Raising a lower bound a few operators at a time: 4 electrons in 5 orbitals of dimethylzinc with its C1–Zn and Zn–C3 bonds stretched to 3.90 Å

Dimethylzinc (C₂H₆Zn, SMILES C[Zn]C, with its heavy atoms numbered from the left), with its C1–Zn and Zn–C3 bonds stretched from 2.04 to 3.90 Å. Its heavy atoms lie along y. We keep 4 electrons in 5 atom-centred combinations of RHF/def2-SVP orbitals, and freeze the other 44. They are 1 = sp(C1), 2 = sp(C3), 3 = s(Zn), 4 = px(Zn), 5 = py(Zn).

Let a_p and b_p remove an up and a down electron from orbital p, and E_pq = a_p†a_q + b_p†b_q. Then H = Σ h_pq E_pq + ½ Σ (pq|rs) (E_pq E_rs − δ_qr E_ps) is defined by these rounded integrals, with h_pq = h_qp and (pq|rs) = (qp|rs) = (rs|pq). Any others are set to zero. That can drop small repulsion integrals, apart from their mean field, which we add to h. With that and the rounding, this H is only a model of the active space. Energies are in millihartree.
h11 = −789, h22 = −789, h33 = −876, h44 = −650, h55 = −676, h12 = −1, h13 = −18, h15 = −31, h23 = −18, h25 = 31
(11|11) = 575, (11|22) = 77, (11|33) = 149, (11|44) = 143, (11|55) = 169, (22|22) = 575, (22|33) = 149, (22|44) = 143, (22|55) = 169, (33|33) = 310, (33|44) = 319, (33|55) = 304, (44|44) = 360, (44|55) = 298, (55|55) = 326
(15|15) = 4, (25|25) = 4, (34|34) = 72, (35|35) = 70, (45|45) = 20
(11|12) = 7, (11|13) = −10, (11|15) = −10, (11|35) = 40, (22|12) = 7, (22|23) = −10, (22|25) = 10, (22|35) = −40, (33|13) = −2, (33|15) = −6, (33|23) = −2, (33|25) = 6, (44|13) = −3, (44|15) = −6, (44|23) = −3, (44|25) = 6, (55|15) = −5, (55|25) = 5
(13|15) = 2, (13|35) = −2, (14|34) = −2, (15|35) = 3, (23|25) = −2, (23|35) = 2, (24|34) = −2, (25|35) = 3

E₀ is the lowest energy of this finite-basis H for N↑ = 2 up and N↓ = 2 down electrons. Write u_p = a_p†a_p and d_p = b_p†b_p for the occupations. ⟨H⟩ is linear in the moments, the expectation values of normal-ordered products, which make up the reduced density matrices (RDMs). As H is real, we can take the state to be real, so that a product and its adjoint have the same moment. We also average every state over exchanging up and down, so that ⟨d1⟩ = ⟨u1⟩ and so on. Minimizing ⟨H⟩ over all values of the moments that meet a chosen set of necessary conditions is a semidefinite program, and gives a lower bound (the variational 2-RDM method, or bootstrap).

The N-representability conditions that we impose are:
- Sum rules: ⟨(N↑ − 2)X⟩ = ⟨(N↓ − 2)X⟩ = 0, where X is 1, a_p†a_q or b_p†b_q.
- Box bounds: a product of occupations has a moment between 0 and 1, and any other moment is within ±0.5.
- ⟨A†A⟩ ≥ 0 for each single operator A that is a product of one or two creators or annihilators.
- The square O†O has ⟨O†O⟩ ≥ 0 for every real combination O of the operators in a chosen basis, so that their moment matrix ⟨A†B⟩ is positive semidefinite. It has a block for each way of changing N↑ and N↓, up to exchanging them: a†a (with b†b and 1), a†b, aa, ba, a†a†, a†b†, a and a†. Complete blocks give the P (pair), Q (hole pair) and G (particle–hole) conditions.

This H is small enough to diagonalize, so we do that first. To make a trial state, we take the main kets of the exact lowest state, and optimize and round their amplitudes. This trial state, which we don't normalize, gives an upper bound. In its kets, pq creates the singlet pair a_p†b_q† + a_q†b_p†, and pp creates a_p†b_p†.
ψ = 200|12 33⟩ − 27|12 44⟩ − 27|12 55⟩ − 25|11 23⟩ − 25|13 22⟩ − 20|15 33⟩ + 20|25 33⟩ + 13|13 25⟩ − 11|11 33⟩ − 11|22 33⟩ + 6|12 35⟩ − 5|11 22⟩ + 4|11 25⟩ − 4|15 22⟩ − 4|33 55⟩ + 3|11 35⟩ + 3|15 44⟩ − 3|22 35⟩ − 3|25 44⟩ − 2|13 55⟩ − 2|23 55⟩
Its energy is U ≈ −2382.007. The orbitals hold 1.01, 1.01, 1.90, 0.03 and 0.06 electrons, each rounded separately. By the gap we mean U minus the lower bound, and by a gain or loss a rise or fall of the lower bound. We also solve with complete blocks beforehand, and use that bound and E₀ to judge our progress and decide when to stop.

We start from 35 operators, and add 22 by a quick search that, after each solve, takes the candidate with the highest estimated gain per operator. That gives this basis:
Complete blocks: aa, a†b†
Block a†a: 1, u1, u2, a3†a5, d1, d2, b2†b5, b3†b5, b5†b3
Block a†b: a3†b3, a4†b4
Block ba: b1a1, b3a1, b5a1, b1a2, b2a2, b3a2, b3a3, b4a4, b5a4, b4a5, b5a5
The bound is then −2408.17.

At each step we look for single operators or small groups that would rule out the current minimizer, and shortlist them, mainly by cheap estimates that use ψ. We try each candidate by solving again, and keep the one that raises the bound most per operator. Those that we show or work through are picked afterwards: the winner, and a sample that favours large gains and violations. Choices are made before rounding, and ties or very near ties are broken arbitrarily. Gains, losses and computed bounds follow from the rounded gaps, so a very small gain or loss shows as zero. Moments, matrix entries, weights and other diagnostics are each rounded from unrounded values, so they can disagree in the last digits, or show as zero when small. Numbers are computed in floating point unless they are called proved. Proved bounds are rounded outwards, and the windows between them come from the printed numbers. By the minimizer we mean the optimal moments, taken near their analytic centre if they aren't unique.

The dual solution is a certificate: it writes ⟨H⟩ as the bound plus nonnegative terms, such as weighted squares. A term's slack is its value in ψ, so the slacks add up to the gap and show where the bound, or ψ, falls short. In a tight certificate, an operator's square can therefore have a large weight only if the operator nearly annihilates ψ. A certificate's split into squares isn't unique, so squares that we quote in different places can come from different splits. If a square averages to −v at the minimizer, forcing it up to zero should raise the bound by about kv²/2, where k is its stiffness. A new operator often gains more than that, since it allows other squares too. One extra solve gives the stiffness of every square: 1/k = gᵀ(∇²Φ)⁻¹g, where g is the gradient of that average with respect to the independent moments, and Φ = −μ Σ log det is the interior-point solver's barrier, summed over the blocks and scalar inequalities, at the central path's point with μ = gap/200.

Step 1. The gap is 26.16. We try 31 candidates, and show 12.
Slack in each block or other part of the certificate, leaving out any that rounds to zero: box bounds 0.5, single operators 0.6, a†a 4.2, a†b 0.5, aa 1.7, ba 4.6, a†b† 14.1.
Terms with most slack, taking at most one from each block: the square of a1†b1† + 0.81 a1†b2† + 0.81 a2†b1† − 0.76 a2†b2† + … with weight 5.9 has 7; the square of b2a2 + 0.39 b1a1 − 0.25 b3a2 + 0.23 b4a4 + … with weight 140 has 2.4.
(a) The minimizer has ⟨d4a1†a5⟩ = 0.38 (0.00 in ψ; coefficient −24 in ⟨H⟩, counting every term with this moment), ⟨u1d4⟩ = 0.02 and ⟨u4d5⟩ = 0. For O = b1a4 − b5a4,
⟨O†O⟩ = ⟨u1d4⟩ + ⟨u4d5⟩ − 2⟨d4a1†a5⟩ = 0.02 + 0.00 − 0.76 = −0.74, against 0.007 in ψ.
Adding b1a4 would give the enlarged matrix the lowest eigenvalue −0.37, whose eigenvector's square has stiffness 88, which suggests a gain of 6.0. It gains 4.24.
(b) The minimizer has ⟨d2a1†a5⟩ = −0.30 (0.05 in ψ; coefficient 0 in ⟨H⟩), ⟨u1⟩ = 0.50, ⟨u2⟩ = 0.51, ⟨u5⟩ = 0.05, ⟨u1u5⟩ = 0.03, ⟨u1d2⟩ = 0.45 and ⟨a1†a5⟩ = 0.08. For O = b1†b5 + 0.7 u2 − 0.6 d1,
⟨O†O⟩ = [⟨u5⟩ − ⟨u1u5⟩] + 0.49⟨u2⟩ + 0.36⟨u1⟩ + 1.4⟨d2a1†a5⟩ − 1.2⟨a1†a5⟩ − 0.84⟨u1d2⟩ = 0.02 + 0.25 + 0.18 − 0.42 − 0.10 − 0.38 = −0.45, against 0.041 in ψ.
Adding b1†b5 would give eigenvalue −0.27 and stiffness 170, so we expect 6.2. It gains 5.21.
(c) The minimizer has ⟨u2d5⟩ = 0.02. For O = b5a2 + 0.5 b1a2,
⟨O†O⟩ = ⟨u2d5⟩ + 0.25⟨u1d2⟩ + ⟨d2a1†a5⟩ = 0.020 + 0.113 − 0.300 = −0.167, against 0.19 in ψ.
Adding b5a2 would give eigenvalue −0.17 and stiffness 170, so we expect 2.5. It gains 8.06.
Gains from other candidates: a1†a5 → 4.36; a2†a4, b1†b4 and b2†b4 → 0.48; u4, b1†b5 and b5†b1 → 5.98; a3†b1 → 0.59; a3†b2 → 0.32; b4a1 → 4.24; b2a3 → 1.65; b5a3 → 1.72; b3a5 → 1.59.
We keep b5a2, which takes a pair from sp(C3) and py(Zn). Since b5a2 takes an electron from the nearly empty py(Zn), it nearly annihilates ψ, and its square averages to only 0.016 there. The new certificate has b5a2 in the square of b2a2 + 0.38 b5a2 − 0.19 b3a2 + 0.11 b1a2 + …, with weight 206, and its cross terms with b5a2 supply −29 of the coefficient −160 of ⟨d2a3†a5⟩ in ⟨H⟩.

Step 2. The gap is 18.10. We try 31 candidates, and show 9.
Slack by part: box bounds 0.4, single operators 0.5, a†a 2.9, a†b 0.5, aa 1.3, ba 5.0, a†b† 7.5.
The off-diagonal moments that lower the minimizer's energy most, relative to ψ, are ⟨a1†a5⟩ = 0.11 (0.06 in ψ; coefficient −124 in ⟨H⟩), ⟨u1a3†a5⟩ = −0.06 (−0.02 in ψ; coefficient 152 in ⟨H⟩) and ⟨u2a3†a5⟩ = 0.05 (0.02 in ψ; coefficient −152 in ⟨H⟩).
The minimizer has ⟨a1†b4†b2a4⟩ = −0.35 (0.00 in ψ; coefficient 0 in ⟨H⟩), ⟨u1⟩ = 0.51, ⟨u4⟩ = 0.03, ⟨u1d2⟩ = 0.44 and ⟨u4d4⟩ = 0.02. For O = a4†b4 − 0.9 a2†b1,
⟨O†O⟩ = [⟨u4⟩ − ⟨u4d4⟩] + 0.81[⟨u1⟩ − ⟨u1d2⟩] + 1.8⟨a1†b4†b2a4⟩ = 0.01 + 0.06 − 0.63 = −0.56, against 0.013 in ψ.
Adding a2†b1 would give eigenvalue −0.32 and stiffness 7.1, so we expect 0.36. It gains 0.18.
Other candidates:
add | lowest eigenvector of the enlarged matrix | eigenvalue −v | eigenvector's square in ψ | k | kv²/2 | gain
a2†a5 | 0.7 a2†a5 − 0.7 b2†b5 − 0.1 d2 + 0.1 u2 + … | −0.094 | 0.010 | 18 | 0.08 | 0.38
a5†a1 | 0.4 u1 + 0.4 d1 + 0.1 a5†a1 − 0.7 + … | −0.0055 | 0.0078 | 25000 | 0.38 | 0.76
b3†b1 | 0.6 b3†b1 + 0.5 u2 − 0.3 b3†b5 − 0.4 + … | −0.039 | 0.016 | 1100 | 0.84 | 0.96
a1†b2 | 0.7 a4†b4 − 0.7 a1†b2 − 0.2 a3†b3 | −0.32 | 0.006 | 7.1 | 0.36 | 0.18
a3†b1 | 0.8 a4†b4 + 0.7 a3†b1 − 0.08 a3†b3 | −0.14 | 0.010 | 120 | 1.2 | 0.69
b1a3 | 0.9 b1a1 − 0.2 b1a3 − 0.2 b3a1 + 0.2 b1a2 + … | −0.018 | 0.011 | 2500 | 0.41 | 1.22
b1a5 | 0.7 b5a1 − 0.7 b1a5 − 0.3 b5a2 + 0.1 b1a2 + … | −0.14 | 0.012 | 15 | 0.15 | 0.26
b3a5 | 0.9 b3a5 + 0.2 b1a1 − 0.2 b3a1 + 0.1 b3a2 + … | −0.033 | 0.010 | 1200 | 0.65 | 2.03
We keep b3a5, which takes a pair from s(Zn) and py(Zn). To see why b3a5 and b3a2 go together, note that b3a5|15 33⟩ = b3a2|12 33⟩. These kets have amplitudes −20 and 200 in ψ, so they cancel in b3a5 + 0.1 b3a2. Its square averages to 0.0049 in ψ, against 0.011 for b3a5 alone. The new certificate has b3a5 in the square of b3a5 + 0.13 b5a2 + 0.09 b2a2 + 0.09 b3a2 − 0.08 b3a1 + …, with weight 124, and its cross terms with b3a5 supply −20 of the coefficient −24 of ⟨d3a1†a5⟩ in ⟨H⟩.

Step 3. The gap is 16.07. We try 31 candidates, and show 6.
Terms with most slack: the square of a1†b1† + 0.29 a2†b3† + 0.29 a3†b2† + 0.19 a1†b3† + … with weight 56 has 2.7; the square of b2a2 + 0.36 b5a2 + 0.32 b1a1 + 0.2 b4a4 + … with weight 183 has 2.4; the square of a3†a5 + 0.45 u1 + 0.34 d1 − 0.29 + … with weight 173 has 1.3.
The minimizer has ⟨a1†b4†b2a4⟩ = −0.33 (0.00 in ψ; coefficient 0 in ⟨H⟩), ⟨a2†b4†b2a4⟩ = −0.29 (0.00 in ψ; coefficient 0 in ⟨H⟩), ⟨u4⟩ = 0.04, ⟨u1u4⟩ = 0.01, ⟨u2u4⟩ = 0.01 and ⟨u4a1†a2⟩ = 0.00. For O = b2†b4 + 0.7 a1†a4 + 0.7 a2†a4,
⟨O†O⟩ = 1.49[⟨u4⟩ − ⟨u2u4⟩] + 0.49[⟨u4⟩ − ⟨u1u4⟩] + 1.4⟨a1†b4†b2a4⟩ + 1.4⟨a2†b4†b2a4⟩ − 0.98⟨u4a1†a2⟩ = 0.04 + 0.01 − 0.46 − 0.41 + 0.00 = −0.82, against 0.017 in ψ.
Adding a1†a4, a2†a4 and b2†b4 would give eigenvalue −0.42 and stiffness 12, so we expect 1.1. They gain 0.50, though none of them helps alone.
Other candidates:
add | eigenvector | −v | in ψ | k | kv²/2 | gain
a3†a2 | 0.5 a3†a2 + 0.5 b3†b5 + 0.5 a3†a5 − 0.3 + … | −0.020 | 0.014 | 1500 | 0.30 | 0.67
a5†a3 | 0.7 b3†b5 + 0.5 b2†b5 + 0.4 a3†a5 + 0.1 a5†a3 + … | −0.011 | 0.0065 | 8500 | 0.51 | 1.08
a2†b1 | 0.7 a4†b4 − 0.7 a2†b1 − 0.1 a3†b3 | −0.31 | 0.006 | 6.6 | 0.32 | 0.14
a3†b1 | 0.8 a4†b4 + 0.7 a3†b1 − 0.1 a3†b3 | −0.13 | 0.011 | 130 | 1.1 | 0.62
b5a3 | 0.8 b5a3 − 0.5 b5a2 − 0.3 b1a1 − 0.2 b1a2 + … | −0.042 | 0.029 | 400 | 0.35 | 1.81
We keep b5a3, which takes a pair from s(Zn) and py(Zn). Since b5a3 takes an electron from the nearly empty py(Zn), it nearly annihilates ψ, and its square averages to only 0.011 there. The new certificate has b5a3 in the square of b5a3 − 0.73 b1a1 + 0.54 b3a5 + 0.41 b2a2 + …, with weight 62, and its cross terms with b5a3 supply 66 of the coefficient 140 of ⟨a3†b5†b3a5⟩ in ⟨H⟩.

Step 4. The gap is 14.26. We try 31 candidates, and show 10.
(a) The minimizer has ⟨d2a1†a3⟩ = −0.055 (0.01 in ψ; coefficient 0 in ⟨H⟩), ⟨a1†a3⟩ = 0.105 (0.07 in ψ; coefficient −72 in ⟨H⟩), ⟨u1⟩ = 0.509, ⟨u2⟩ = 0.508, ⟨u1u3⟩ = 0.447, ⟨u2d2⟩ = 0.031 and ⟨u2a1†a3⟩ = 0.089. For O = a3†a1 + 0.8 d2 + 0.5 u2 − 0.8,
⟨O†O⟩ = [⟨u1⟩ − ⟨u1u3⟩] + 0.89⟨u2⟩ + 0.64 + 1.6⟨d2a1†a3⟩ + ⟨u2a1†a3⟩ − 1.6⟨a1†a3⟩ + 0.8⟨u2d2⟩ − 2.08⟨u2⟩ = 1.154 (diagonal) − 1.199 (cross terms) = −0.045, against 0.057 in ψ.
Adding a3†a1 would give eigenvalue −0.037 and stiffness 1100, so we expect 0.75. It gains 1.28.
(b) The minimizer has ⟨d2a2†a3⟩ = 0.106 (0.06 in ψ; coefficient −40 in ⟨H⟩), ⟨u2d3⟩ = 0.48 and ⟨a2†b3†b2a3⟩ = 0.06. For O = b2a2 − 0.2 b3a2 − 0.2 b2a3,
⟨O†O⟩ = ⟨u2d2⟩ + 0.08⟨u2d3⟩ − 0.8⟨d2a2†a3⟩ + 0.08⟨a2†b3†b2a3⟩ = 0.0310 + 0.0384 − 0.0848 + 0.0048 = −0.0106, against 0.0075 in ψ.
Adding b2a3 would give eigenvalue −0.015 and stiffness 4900, so we expect 0.55. It gains 0.95.
Gains from other candidates: a1†a3 → 1.19; a2†a4 and b2†b4 → 0.01; a3†a2 → 0.40; b3†b1 → 1.04; a1†b2 → 0.08; a2†b1 → 0.08; a3†b1 → 0.62; b2a4 → 0.67.
We keep a3†a1, which moves an electron from sp(C1) to s(Zn). The new certificate has a3†a1 in the square of a3†a5 − 0.49 u2 − 0.17 a3†a1 + 0.38 + …, with weight 146, and its cross terms with a3†a1 supply −50 of the coefficient −124 of ⟨a1†a5⟩ in ⟨H⟩.

Step 5. The gap is 12.98. We try 31 candidates, and show 10.
Off the diagonal, the energy is lowered most by ⟨u2a3†a5⟩ = 0.052 (0.018 in ψ; coefficient −152 in ⟨H⟩), ⟨u1a3†a5⟩ = −0.051 (−0.020 in ψ; coefficient 152 in ⟨H⟩), ⟨a3†b4†b3a4⟩ = −0.022 (0.000 in ψ; coefficient 144 in ⟨H⟩) and ⟨a1†a3⟩ = 0.11 (0.07 in ψ; coefficient −72 in ⟨H⟩).
The minimizer has ⟨a1†b4†b2a4⟩ = −0.32 (0.00 in ψ; coefficient 0 in ⟨H⟩), ⟨u1⟩ = 0.51, ⟨u4⟩ = 0.03, ⟨u1d2⟩ = 0.46 and ⟨u4d4⟩ = 0.02. For O = a4†b4 − 0.9 a2†b1,
⟨O†O⟩ = [⟨u4⟩ − ⟨u4d4⟩] + 0.81[⟨u1⟩ − ⟨u1d2⟩] + 1.8⟨a1†b4†b2a4⟩ = 0.01 + 0.04 − 0.58 = −0.53, against 0.013 in ψ.
Adding a2†b1 would give eigenvalue −0.29 and stiffness 6.5, so we expect 0.27. It gains 0.27.
Other candidates:
add | eigenvector | −v | in ψ | k | kv²/2 | gain
a1†a5 | 0.7 a1†a5 + 0.5 d2 + 0.3 b2†b5 − 0.3 u1 + … | −0.072 | 0.011 | 94 | 0.24 | 0.54
a3†a2 | 0.6 a3†a2 + 0.5 d1 + 0.4 a3†a5 − 0.3 + … | −0.046 | 0.018 | 880 | 0.93 | 1.54
b2†b3 | 0.6 a3†a5 + 0.5 u1 − 0.5 d2 + 0.2 b2†b3 + … | −0.0087 | 0.015 | 6800 | 0.26 | 0.64
b3†b2 | 0.6 b3†b2 + 0.5 u1 + 0.3 b3†b5 − 0.4 + … | −0.042 | 0.017 | 1000 | 0.88 | 1.29
a1†b2 | 0.7 a4†b4 − 0.7 a1†b2 − 0.1 a3†b3 | −0.30 | 0.006 | 6.5 | 0.29 | 0.27
a3†b2 | 0.8 a4†b4 + 0.6 a3†b2 − 0.08 a3†b3 | −0.12 | 0.010 | 130 | 0.94 | 0.63
b4a1, b4a2, b1a4 | 0.7 b1a4 + 0.5 b4a2 + 0.4 b4a1 − 0.2 b5a4 + … | −0.41 | 0.008 | 19 | 1.6 | 2.09
b4a1, b1a4, b2a4 | 0.7 b4a1 + 0.5 b2a4 + 0.4 b1a4 − 0.2 b4a5 + … | −0.41 | 0.008 | 19 | 1.6 | 2.09
b1a3 | 0.8 b1a1 + 0.2 b5a2 − 0.2 b5a1 − 0.2 b1a3 + … | −0.018 | 0.0083 | 2100 | 0.34 | 1.01
We keep a3†a2, which moves an electron from sp(C3) to s(Zn).

Step 6. The gap is 11.44. We try 31 candidates, and show 9.
Slack by part: a†a 2.2, a†b 0.6, aa 0.6, ba 4.3, a†b† 3.7.
Terms with most slack: the square of b2a2 + 0.44 b5a2 + 0.41 b1a1 − 0.17 b3a2 + … with weight 151 has 2.5; the square of a1†b1† + 0.25 a2†b2† + 0.13 a1†b5† + 0.13 a5†b1† + … with weight 155 has 1.2; the square of a3†a5 + 0.53 u1 + 0.43 d1 − 0.49 + … with weight 123 has 1.0.
add | eigenvector | −v | in ψ | k | kv²/2 | gain
a1†a5 | 0.7 a1†a5 + 0.4 d2 + 0.4 b2†b5 − 0.3 u1 + … | −0.081 | 0.0094 | 67 | 0.22 | 0.44
a2†a3 | 0.5 u2 + 0.4 d2 − 0.1 a2†a3 − 0.6 + … | −0.0047 | 0.0092 | 28000 | 0.31 | 0.61
b1†b5 | 0.7 b1†b5 + 0.5 u2 − 0.3 d1 − 0.3 + … | −0.056 | 0.011 | 210 | 0.33 | 0.57
b2†b3 | 0.5 d2 + 0.4 u2 − 0.1 b2†b3 − 0.6 + … | −0.0048 | 0.0072 | 38000 | 0.44 | 0.60
a1†b2 | 0.7 a4†b4 − 0.7 a1†b2 − 0.1 a3†b3 | −0.28 | 0.006 | 5.9 | 0.23 | 0.18
a2†b1 | 0.7 a4†b4 − 0.7 a2†b1 − 0.1 a3†b3 | −0.28 | 0.006 | 5.9 | 0.23 | 0.18
a3†b1 | 0.7 a4†b4 + 0.7 a3†b1 − 0.1 a3†b3 | −0.092 | 0.011 | 82 | 0.35 | 0.26
b1a3 | 0.8 b1a1 − 0.4 b5a1 + 0.2 b5a3 − 0.2 b1a3 + … | −0.022 | 0.012 | 860 | 0.21 | 0.99
b2a3 | 0.9 b2a2 − 0.3 b5a3 − 0.2 b5a5 − 0.2 b2a3 + … | −0.013 | 0.0045 | 3700 | 0.31 | 0.74
We keep b1a3, which takes a pair from sp(C1) and s(Zn).

Step 7. The gap is 10.45. We try 31 candidates, and show 8.
add | eigenvector | −v | in ψ | k | kv²/2 | gain
u4, b1†b5 | 0.7 b1†b5 − 0.6 u4 + 0.3 u2 − 0.2 d1 + … | −0.13 | 0.014 | 84 | 0.71 | 1.52
b1†b5 | 0.7 b1†b5 + 0.5 u2 − 0.3 d1 − 0.2 + … | −0.067 | 0.011 | 260 | 0.58 | 1.37
b3†b2 | 0.5 a3†a5 + 0.5 b3†b2 − 0.5 a3†a2 − 0.3 b3†b5 + … | −0.015 | 0.020 | 430 | 0.05 | 0.27
a1†b2 | 0.7 a4†b4 − 0.7 a1†b2 − 0.1 a3†b3 | −0.28 | 0.006 | 5.3 | 0.21 | 0.21
a2†b1 | 0.7 a4†b4 − 0.7 a2†b1 − 0.1 a3†b3 | −0.28 | 0.006 | 5.3 | 0.21 | 0.21
a2†b3 | a4†b4 + 0.2 a2†b3 + 0.1 a3†b3 | −0.014 | 0.022 | 430 | 0.04 | 0.09
a3†b1 | 0.7 a4†b4 + 0.7 a3†b1 − 0.1 a3†b3 | −0.10 | 0.011 | 98 | 0.49 | 0.36
b2a1 | 0.8 b5a2 − 0.4 b2a1 + 0.2 b1a2 − 0.1 b1a1 + … | −0.11 | 0.020 | 51 | 0.31 | 0.52
We keep b1†b5, which moves an electron from py(Zn) to sp(C1). The new certificate has b1†b5 in the square of a3†a5 + 0.38 u1 + 0.35 d1 − 0.2 b1†b5 + …, with weight 185, and its cross terms with b1†b5 supply −29 of the coefficient −40 of ⟨d1a1†a5⟩ in ⟨H⟩.

Step 8. The gap is 9.08. We try 30 candidates, and show 8.
Off the diagonal, the energy is lowered most by ⟨u1a3†a5⟩ = −0.046 (−0.020 in ψ; coefficient 152 in ⟨H⟩), ⟨u2a3†a5⟩ = 0.043 (0.018 in ψ; coefficient −152 in ⟨H⟩) and ⟨a2†a3⟩ = 0.11 (0.07 in ψ; coefficient −72 in ⟨H⟩).
add | eigenvector | −v | in ψ | k | kv²/2 | gain
a2†a1 | 0.9 b2†b5 − 0.4 a2†a1 − 0.3 a3†a1 + 0.06 + … | −0.089 | 0.049 | 28 | 0.11 | 0.41
a2†a4, b1†b4, b2†b4 | 0.7 a2†a4 + 0.5 b1†b4 + 0.5 b2†b4 | −0.40 | 0.009 | 19 | 1.5 | 0.57
u4 | 0.7 u4 − 0.6 b1†b5 + 0.4 b2†b5 + 0.2 d1 + … | −0.022 | 0.015 | 580 | 0.14 | 0.15
a5†a3 | 0.8 b3†b5 + 0.4 b2†b5 + 0.3 a3†a2 + 0.1 a5†a3 + … | −0.010 | 0.0080 | 3200 | 0.16 | 0.45
b1†b3 | 0.5 d1 + 0.4 u1 − 0.07 b1†b3 − 0.6 + … | −0.0020 | 0.0044 | 140000 | 0.28 | 0.28
a2†b1 | 0.7 a4†b4 − 0.7 a2†b1 − 0.1 a3†b3 | −0.30 | 0.006 | 5.4 | 0.24 | 0.33
a3†b1 | 0.7 a4†b4 + 0.7 a3†b1 − 0.1 a3†b3 | −0.10 | 0.011 | 110 | 0.55 | 0.40
b2a3 | 0.8 b2a2 − 0.3 b5a3 − 0.2 b3a5 − 0.2 b2a3 + … | −0.018 | 0.0072 | 3600 | 0.58 | 1.22
We keep b2a3, which takes a pair from sp(C3) and s(Zn).

Step 9. The gap is 7.86. We try 32 candidates, and show 8.
Terms with most slack: the square of d1 + 0.95 u1 + 0.66 a3†a5 − 1.61 + … with weight 29 has 0.9; the square of a3†b4† + a4†b3† − 0.85 a1†b4† − 0.85 a2†b4† + … with weight 0.42 has 0.9.
(a) The minimizer has ⟨a1†b2†b1a3⟩ = −0.11 (−0.06 in ψ; coefficient 0 in ⟨H⟩) and ⟨a1†b2†b5a3⟩ = 0.001 (−0.006 in ψ; coefficient 0 in ⟨H⟩). For A = b2†b5, B = a3†a1, C = b2†b1 and D = 1,
⟨A†A⟩ = ⟨u5⟩ − ⟨u2u5⟩ = 0.0262
⟨A†B⟩ = ⟨a1†b2†b5a3⟩ = 0.0010, ⟨B†B⟩ = ⟨u1⟩ − ⟨u1u3⟩ = 0.0545
⟨A†C⟩ = ⟨a1†a5⟩ − ⟨u2a1†a5⟩ = 0.0634, ⟨B†C⟩ = ⟨a1†b2†b1a3⟩ = −0.1104, ⟨C†C⟩ = ⟨u1⟩ − ⟨u1u2⟩ = 0.477
⟨A†D⟩ = ⟨a2†a5⟩ = −0.0688, ⟨B†D⟩ = ⟨a1†a3⟩ = 0.095, ⟨C†D⟩ = ⟨a1†a2⟩ = −0.087, ⟨D†D⟩ = 1
So O = A − 0.8B − 0.3C + 0.1D has ⟨O†O⟩ = −0.0024, against 0.028 in ψ.
Adding b2†b1 would give eigenvalue −0.011 and stiffness 1100, so we expect 0.07. It gains 0.19.
(b) The minimizer has ⟨d4a1†a5⟩ = 0.040 (0.00 in ψ; coefficient −24 in ⟨H⟩), ⟨u1d4⟩ = 0.01 and ⟨u4d5⟩ = 0. For O = b4a5 − 0.9 b4a1,
⟨O†O⟩ = ⟨u4d5⟩ + 0.81⟨u1d4⟩ − 1.8⟨d4a1†a5⟩ = 0.000 + 0.008 − 0.072 = −0.064, against 0.0053 in ψ.
Adding b4a1 would give eigenvalue −0.037 and stiffness 690, so we expect 0.47. It gains 0.50.
(c) The minimizer has ⟨a2†b4†b3a4⟩ = 0.12 (0.00 in ψ; coefficient −8 in ⟨H⟩), ⟨u2⟩ = 0.51, ⟨u4⟩ = 0.03, ⟨u2d3⟩ = 0.47 and ⟨u4d4⟩ = 0.02. For O = a4†b4 + 0.9 a3†b2,
⟨O†O⟩ = [⟨u4⟩ − ⟨u4d4⟩] + 0.81[⟨u2⟩ − ⟨u2d3⟩] − 1.8⟨a2†b4†b3a4⟩ = 0.010 + 0.032 − 0.216 = −0.174, against 0.020 in ψ.
Adding a3†b2 would give eigenvalue −0.10 and stiffness 120, so we expect 0.60. It gains 0.52.
Gains from other candidates: u4 → 0.37; a1†b2 → 0.30; a2†b1 → 0.30; a2†b2 → 0.02; a3†b1 → 0.48.
We keep a3†b2, which moves an electron from sp(C3) to s(Zn) and flips its spin.

In tables, O combines the new operators, and perhaps some already in the basis, so that its square has a negative average at the minimizer.

Steps 10 to 24, showing only what we keep:
step | gap | add | O | ⟨O†O⟩ | in ψ | gain
10 | 7.34 | a3†b1 | a4†b4 + 0.9 a3†b1 | −0.25 | 0.020 | 1.19
11 | 6.15 | b4a1 | b4a5 − 0.9 b4a1 | −0.057 | 0.0053 | 0.49
12 | 5.66 | a1†a5 | a1†a5 + b1†b5 | −0.28 | 0.054 | 0.51
13 | 5.15 | a2†b3 | a4†b4 − 0.6 a3†b3 − 0.1 a2†b3 | −0.0043 | 0.0032 | 0.41
14 | 4.74 | a1†b3 | a4†b4 − 0.8 a3†b3 − 0.13 a2†b3 − 0.1 a1†b3 | −0.0049 | 0.0012 | 0.32
15 | 4.42 | a2†a5 | a2†a5 + b2†b5 | −0.22 | 0.055 | 0.26
16 | 4.16 | b4a2 | b4a2 + b4a5 | −0.071 | 0.0068 | 0.57
17 | 3.59 | a5†a3 | b3†b5 + 0.7 a2†a5 + 0.6 b1†b5 + 0.4 a3†a1 − 0.4 a3†a2 + 0.16 a5†a3 | −0.0064 | 0.014 | 0.24
18 | 3.35 | b5†b1 | (no short one found with round coefficients and a sizeable violation) | – | – | 0.17
19 | 3.18 | b5†b2 | (no short one found with round coefficients and a sizeable violation) | – | – | 0.18
20 | 3.00 | b2a1 | b5a2 − 0.3 b2a1 | −0.028 | 0.032 | 0.13
21 | 2.872 | b1†b3 | a3†a5 + 0.6 a1†a5 + 0.4 a2†a5 + 0.15 b5†b3 − 0.07 b1†b3 | −0.0010 | 0.0061 | 0.119
22 | 2.753 | b2†b3 | a3†a5 + 0.5 a2†a5 + 0.4 a1†a5 + 0.14 b5†b3 + 0.07 b2†b3 − 0.04 b1†b3 | −0.00068 | 0.0052 | 0.094
23 | 2.659 | a5†a1 | (no short one found with round coefficients and a sizeable violation) | – | – | 0.077
24 | 2.582 | a5†a2 | (no short one found with round coefficients and a sizeable violation) | – | – | 0.082

Step 25. The gap is 2.500. We try 34 candidates, and show 6.
Slack by part: a†a 1.00, a†b 0.06, aa 0.29, ba 0.42, a†b† 0.73.
Terms with most slack: the square of d1 + 0.81 u1 + 0.72 b3†b5 − 0.98 + … with weight 83 has 0.41; the square of a3†b3† − 0.21 a2†b2† − 0.2 a1†b1† + 0.14 a5†b5† + … with weight 103 has 0.26; the square of a5a3 + 0.11 a3a1 − 0.11 a3a2 + … with weight 249 has 0.24.
Off the diagonal, the energy is lowered most by ⟨a3†b3†b5a5⟩ = −0.133 (−0.123 in ψ; coefficient 140 in ⟨H⟩), ⟨u2a3†a5⟩ = 0.027 (0.018 in ψ; coefficient −152 in ⟨H⟩) and ⟨a1†a5⟩ = 0.067 (0.058 in ψ; coefficient −124 in ⟨H⟩).
Gains from some candidates: a1†a3 → 0.046; u3 → 0.010; b3†b1 and b3†b2 → 0.067; a1†b5 → 0.002; a2†b1, a3†b5 and a5†b3 → 0.114; b4a3 and b3a4 → 0.082.
A larger group can help where its members can't. So when progress is slow, we may also add many of a block's operators at once, and repeatedly drop those that the certificate needs least. Of the groups along the way that are small enough for one step (never over 14) and keep over 15% of the gain that the pruning starts with, we take the one that gains most per operator. Blocks that are hardly violated or lack fewer than four operators are left out. A dash means that the operators added gain too little to be worth pruning, or that pruning left no such group.
block | lowest eigenvalue if complete | missing operators | gain from all | group left by pruning | its gain | per operator
a†a | −0.014 | 30 | 0.406 | a1†a3, a2†a3, a3†a4, a4†a3, u5, b1†b2, b2†b1, b3†b4, b4†b3, d5 | 0.262 | 0.026
a†b | −0.025 | 19 | 0.373 | a1†b1, a2†b2, a3†b5, a5†b3 | 0.279 | 0.070
ba | −0.0023 | 6 | 0.088 | – | – | –
We keep a1†b1, a2†b2, a3†b5 and a5†b3.

Steps 26 to 28, showing only what we keep:
step | gap | add | O | ⟨O†O⟩ | in ψ | gain
26 | 2.221 | a1†a3 | (no short one found with round coefficients and a sizeable violation) | – | – | 0.165
27 | 2.056 | a2†a3 | (no short one found with round coefficients and a sizeable violation) | – | – | 0.142
28 | 1.914 | b4a3, b3a4 | b4a3 + 0.7 b3a4 − 0.4 b4a1 | −0.0051 | 0.0013 | 0.159

With 32 operators added, the bound is −2383.762 and the gap is 1.755. We stop here, because little is left to gain in this way.

To judge what completing one block would gain, we can add up kv²/2 over the negative eigenvectors that it would have at the last minimizer:
block | lowest eigenvalue | Σ kv²/2 | gain
a†a | −0.019 | 0.10 | 0.224
a†b | −0.015 | 0.044 | 0.135
ba | −0.0084 | 0.016 | 0.011
a†a† | 0.0005 | 0 | 0.000
Completing every block, which gives all of P, Q and G, would leave a gap of 1.345. Adding the T1 and T2 conditions as well, ⟨O†O + OO†⟩ ≥ 0 for every cubic O, would leave 0.138.

The sum-of-squares certificate for the conditions that we chose, rounded to rational numbers and verified in exact arithmetic, proves E₀ ≥ −2383.763. These are some of its main squares:
weight | operator | slack
411 | b4a4 + 0.15 b3a3 + 0.05 b5a5 + … | 0.06
185 | a3†b5 − 0.14 a5†b3 − 0.11 a3†b1 + 0.11 a3†b2 + … | 0.12
167 | b2a2 − 0.33 b5a3 + 0.17 b1a1 − 0.14 b2a3 + … | 0.15
162 | b1a1 + 0.39 b5a3 − 0.15 b1a3 − 0.13 b5a1 + … | 0.11
138 | b3†b5 + 0.61 d1 − 0.61 d2 + 0.58 u1 + … | 0.25
71 | d2 + 0.99 d1 + 0.86 u2 − 1.85 + … | 0.14
Note that b4a4|12 44⟩ = b3a3|12 33⟩. These kets have amplitudes −27 and 200 in ψ, so they cancel in b4a4 + 0.14 b3a3. Its square averages to 0.00008 in ψ, against 0.017 for b4a4 alone.

With the trial state, we have proved −2383.763 ≤ E₀ ≤ −2382.006, a window of 1.757. Our earlier diagonalization gave E₀ ≈ −2382.140, so the lower bound is off by 1.623 and the upper by 0.134.